Ground-state bootstrap of coupled anharmonic modes

On the whole of ℝ³, with ħ = 1, H = ½(p_x² + p_y² + p_z²) + V and
  V = 2x² + 0.5x⁴ + 0.5y² + 0.5y⁴ − 0.5z² + 0.1z⁴ − xy − xz.
Bound the ground energy E₀ on both sides.

Bounds, including derived ones, are rounded outwards (lower ones down, upper ones up). Widths and growth factors come from the printed numbers, and keep two significant digits.

The ground state is invariant under (x, y, z) → (−x, −y, −z). The partial derivatives of V are
  V_x = 2x³ + 4x − y − z
  V_y = 2y³ − x + y
  V_z = 0.4z³ − x − z
Stationarity, ⟨[H, O]⟩ = 0, gives
  O = xp_x: ⟨p_x²⟩ = 2⟨x⁴⟩ + 4⟨x²⟩ − ⟨xy⟩ − ⟨xz⟩
  O = yp_y: ⟨p_y²⟩ = 2⟨y⁴⟩ − ⟨xy⟩ + ⟨y²⟩
  O = zp_z: ⟨p_z²⟩ = 0.4⟨z⁴⟩ − ⟨xz⟩ − ⟨z²⟩
  O = xp_y − yp_x: −2⟨x³y⟩ + 2⟨xy³⟩ − ⟨x²⟩ − 3⟨xy⟩ + ⟨y²⟩ + ⟨yz⟩ = 0
  O = xp_z − zp_x: −2⟨x³z⟩ + 0.4⟨xz³⟩ − ⟨x²⟩ − 5⟨xz⟩ + ⟨yz⟩ + ⟨z²⟩ = 0
So E₀ = ⟨ε⟩, with ε = 1.5x⁴ + 1.5y⁴ + 0.3z⁴ + 4x² − 2xy − 2xz + y² − z².

Every state has ⟨O†O⟩ ≥ 0, and the ground state also has ⟨O†[H, O]⟩ ≥ 0, as O cannot lower its energy. For O = ∂_x + W, with a polynomial W, these are ⟨P⟩ ≥ 0 and ⟨N⟩ ≥ 0, where
  P = xV_x + W² − W_x, N = ½V_xx − 2WV_x + 0.5|∇W|², and likewise in the other variables.

From below:
  O = ∂_x + 2.1x − 0.3y − 0.4z: P₁ = 2x⁴ + 8.41x² − 2.26xy − 2.68xz + 0.09y² + 0.24yz + 0.16z² − 2.1
  O = ∂_y − 0.3x + 1.3y − 0.1z: P₂ = 2y⁴ + 0.09x² − 1.78xy + 0.06xz + 2.69y² − 0.26yz + 0.01z² − 1.3
  O = ∂_z − 0.4x − 0.1y + 0.3z: P₃ = 0.4z⁴ + 0.16x² + 0.08xy − 1.24xz + 0.01y² − 0.06yz − 0.91z² − 0.3
  ε − 0.5P₁ − 0.5P₂ − 0.5P₃ = 0.5x⁴ + 0.5y⁴ + 0.1z⁴ − 0.33x² − 0.02xy − 0.07xz − 0.395y² + 0.04yz − 0.63z² + 1.85
This equals 0.6 + vᵀGv, where the positive pivots of G's Gaussian elimination show that it is a sum of squares:
  v = (z², yz, y², xz, xy, x², 1), G = [0.1, 0, −0.01, 0, 0, −0.01, −0.315; 0, 0.02, 0, 0, −0.03, −0.02, 0.02; −0.01, 0, 0.5, 0.03, 0, −0.1, −0.1975; 0, 0, 0.03, 0.02, 0.02, 0, −0.035; 0, −0.03, 0, 0.02, 0.2, 0, −0.01; −0.01, −0.02, −0.1, 0, 0, 0.5, −0.165; −0.315, 0.02, −0.1975, −0.035, −0.01, −0.165, 1.25], pivots ≈ 0.10, 0.020, 0.50, 0.018, 0.13, 0.45, 7.1×10⁻⁴
Hence E₀ ≥ 0.6.

From above:
  O = ∂_x + 2.47x − 0.002y − 0.035z: N₄ = −9.88x⁴ + 0.008x³y + 0.14x³z − 16.76x² + 4.956xy + 5.22xz − 0.004y² − 0.074yz − 0.07z² + 5.0510645
  O = ∂_y − 0.002x + 2.09y + 0.001z: N₅ = 0.008xy³ − 8.36y⁴ − 0.004y³z − 0.004x² + 4.184xy + 0.002xz − 1.18y² − 0.002yz + 2.6840525
  O = ∂_z − 0.035x + 0.001y + 0.776z: N₆ = 0.028xz³ − 0.0008yz³ − 0.6208z⁴ − 0.07x² + 0.002xy + 1.482xz + 0.002yz + 2.152z² − 0.198299
  −ε − 0.23N₄ − 0.25N₅ − 0.5N₆ = 0.7724x⁴ − 0.00184x³y − 0.0322x³z − 0.002xy³ − 0.014xz³ + 0.59y⁴ + 0.001y³z + 0.0004yz³ + 0.0104z⁴ − 0.1092x² − 0.18688xy + 0.0579xz − 0.70408y² + 0.01652yz − 0.0599z² − 1.73360846
This equals −2.14 + vᵀGv:
  v = (z², yz, y², xz, xy, x², 1), G = [0.0104, 0.0002, −0.006, −0.007, 0.011, −0.018, −0.02995; 0.0002, 0.012, 0.0005, −0.011, −0.002, −0.008, 0.00826; −0.006, 0.0005, 0.59, 0.002, −0.001, −0.1, −0.35204; −0.007, −0.011, 0.002, 0.036, 0.008, −0.0161, 0.02895; 0.011, −0.002, −0.001, 0.008, 0.2, −0.00092, −0.09344; −0.018, −0.008, −0.1, −0.0161, −0.00092, 0.7724, −0.0546; −0.02995, 0.00826, −0.35204, 0.02895, −0.09344, −0.0546, 0.40639154], pivots ≈ 0.010, 0.012, 0.59, 0.021, 0.18, 0.65, 0.018
Hence E₀ ≤ 2.14.

Give weight 1 to x, y and z and weight 2 to each momentum. Both conditions, for all O up to a total weight, and stationarity, for products of two such O, form a semidefinite program in the moments. Its least and greatest ⟨H⟩ bound E₀, and its duals are checked exactly. The width between the bounds is relative to the zero-point energy, E₀ − min V ≈ 2.50.

constraints | free moments | lower | upper | width | seconds
⟨V⟩ with position moments only | 21 | −1.0473 | none | — | 0.03
weight 2, without ⟨O†[H, O]⟩ ≥ 0 | 18 | 0.69 | none | — | 0.05
weight 2 (13 operators) | 18 | 0.69 | 1.91 | 0.49 | 0.07
weight 3 (32 operators) | 52 | 1.405 | 1.64 | 0.094 | 0.4
weight 4 (71 operators) | 109 | 1.4539 | 1.524 | 0.028 | 6
weight 5 (140 operators) | 225 | 1.454916 | 1.4571 | 8.7×10⁻⁴ | 81

Trial states give E₀ ≤ 1.58 (Hartree product) and E₀ ≤ 1.454946 (34 oscillator states a variable). The bootstrap's upper bound passes the first at weight 4.

With constraints left out at weight 4, each bound's distance from the opposite end of the best interval, [1.454916, 1.454946], grows by the factor in brackets:

restriction | lower | upper
no product of two momenta | 1.4455 (×9.0) | 1.526 (×1.0)
no O above weight 2 mixes variables | 1.4503 (×4.4) | 1.530 (×1.1)
no O above weight 2 mixes three variables | 1.4538 (×1.1) | 1.524 (×1.0)
⟨O†O⟩ only without momenta | 1.18 (×260) | 1.552 (×1.4)
no O of weight 4 acts on x | 1.4532 (×1.7) | 1.532 (×1.1)

The same constraints bound other means. The further columns are uncertified.

mean of | certified at weight 4 | a loose optimum at weight 2, without ⟨O†[H, O]⟩ ≥ 0 | Hartree product state
x² | [0.271, 0.294] | 0.39 | 0.27
y² | [0.3179, 0.3212] | 0.43 | 0.31
z² | [1.65, 2.23] | 3.15 | 2.11
xy | [0.0524, 0.0616] | 0.13 | 0.023
yz | [0.098, 0.147] | 0.35 | 0.11
xz | [0.29, 0.41] | 0.69 | 0.30
x⁴ | [0.207, 0.236] | 0.15 | 0.21
p_x² | [1.158, 1.178] | 1.06 | 1.18

The covariance of x and y is in [0.0524, 0.0616], so they are correlated. The variance of x is at least 0.271, so the dipole sum rule makes its polarizability at least 4 × 0.271² ≥ 0.293. The harmonic approximation min V + ½Σω, with min V ≈ −1.047 and ω ≈ 1.24, 1.60, 2.44, gives 1.593, which is provably too high.